Delsarte–Yudin bounds for 27 axes on ℝP² with the soft-core repulsion 1/(1 + (r/0.6)⁶)

N = 27 undirected axes in ℝ³ act as classical particles. Two at an angle θ have the distance r = sin θ. The energy E sums 1/(1 + (r/0.6)⁶) over all 351 pairs, and E₀ is its minimum. Particles may coincide.

Bounds are rounded outwards (lower ones down, upper ones up). Gaps and the slack on the trial come from the printed bounds.

Write 1/(1 + (r/0.6)⁶) as f(t), with t = cos²θ. The zonal polynomials of ℝP² are P₁ = (3t − 1)/2, P₂ = (35t² − 30t + 3)/8, P₃ = (231t³ − 315t² + 105t − 5)/16, P₄ = (6435t⁴ − 12012t³ + 6930t² − 1260t + 35)/128, P₅ = (46189t⁵ − 109395t⁴ + 90090t³ − 30030t² + 3465t − 63)/256, … By the addition theorem, each structure factor S_k = 1 + (2/27) Σ_pairs P_k(t) is a sum of squares. For h = Σ c_k P_k,
E = 364.5 c₀ − 13.5 h(1) + Σ_pairs (f − h) + 13.5 Σ_(k≥1) c_k S_k,
so E₀ ≥ 364.5 c₀ − 13.5 h(1) if h ≤ f and c₁, c₂, … ≥ 0. Numerically f = 0.263 + 0.644 P₁ + 0.285 P₂ − 0.0605 P₃ − 0.125 P₄ − 0.0477 P₅ + 0.0138 P₆ + … The negative P₃ term rules out h = f.

Linear programs find h, and interval arithmetic proves h ≤ f. The dual optimum (uncertified) gives a particle w partners at each contact point t, and its first negative S_k shows the least degree worth trying next.
degree | t (w) with w ≥ 0.01 | f(t) | lower bound | next S_k ≤ −0.002 (k ≤ 30) | seconds
1 | 0.308 (26) | 0.123 | 43.2 | S₂ = −8.5 | 0.06
2 | 0 (9.2), 0.411 (14.9), 1 (1.9) | 0.045, 0.186, 1 | 68.36 | S₅ = −1.5 | 0.04
5 | 0.009 (9.9), 0.427 (14.4), 1 (1.8) | 0.046, 0.199, 1 | 68.653 | – | 0.05

The best of 300 descents puts the particles on 10 sites, to within r = 0.02: 7 sites holding 3 and 3 sites holding 2. Between sites t runs from 6×10⁻⁶ to 0.55. Its S_k start 0.0088, 0.036, 0.89, 8.2, 0.60, 0.98. Its verified energy gives 68.653 ≤ E₀ ≤ 69.513. Random positions average 92.44, so the correlation energy (the amount that the upper bound saves) is 22.93. Relative to the correlation energy, the gap is 115% at degree 1, 5.0% at 2 and 3.8% at 5.

A short certificate is exactly
h = 0.22538 + 0.527 P₁ + 0.2311 P₂ + 0.0165 P₅,
with h ≤ f proved on 16 subintervals. It has h(1) = 0.99998 against f(1) = 1, so E₀ ≥ 68.651. Its slack on the trial is 0.862. From unrounded values, the S_k supply 35.9% of that, including S₁ (7.3%), S₂ (13.0%) and S₅ (15.6%). The table shares out the rest, assigning the trial's pairs to the nearest local minimum of f − h.
t | P₁, P₂, P₅ | f | h | pairs | share of slack
0.009 | −0.487, 0.342, −0.134 | 0.04575 | 0.04574 | 137 | 11.5%
0.427 | 0.141, −0.429, −0.101 | 0.19871 | 0.19871 | 190 | 52.5%
1 | 1, 1, 1 | 1.00000 | 0.99998 | 24 | 0.1%

The same h gives E₀ ≥ 0.11269N² − 0.49999N for every N.
N | lower | trial's sites × occupancy | upper
25 | 57.931 | 5×3 + 5×2 | 58.717
26 | 63.178 | 6×3 + 4×2 | 63.939
27 | 68.651 | 7×3 + 3×2 | 69.513
28 | 74.349 | 8×3 + 2×2 | 75.239
29 | 80.27 | 1×4 + 7×3 + 2×2 | 81.35

Must particles come close? If all pairs have r ≥ r₀, h ≤ f is only needed there, and degree 30 gives E ≥ 68.677 for r₀ = 0.02, E ≥ 68.832 for r₀ = 0.05 and E ≥ 69.529 for r₀ = 0.1. The last exceeds the upper bound, so every ground state has a pair with r < 0.1.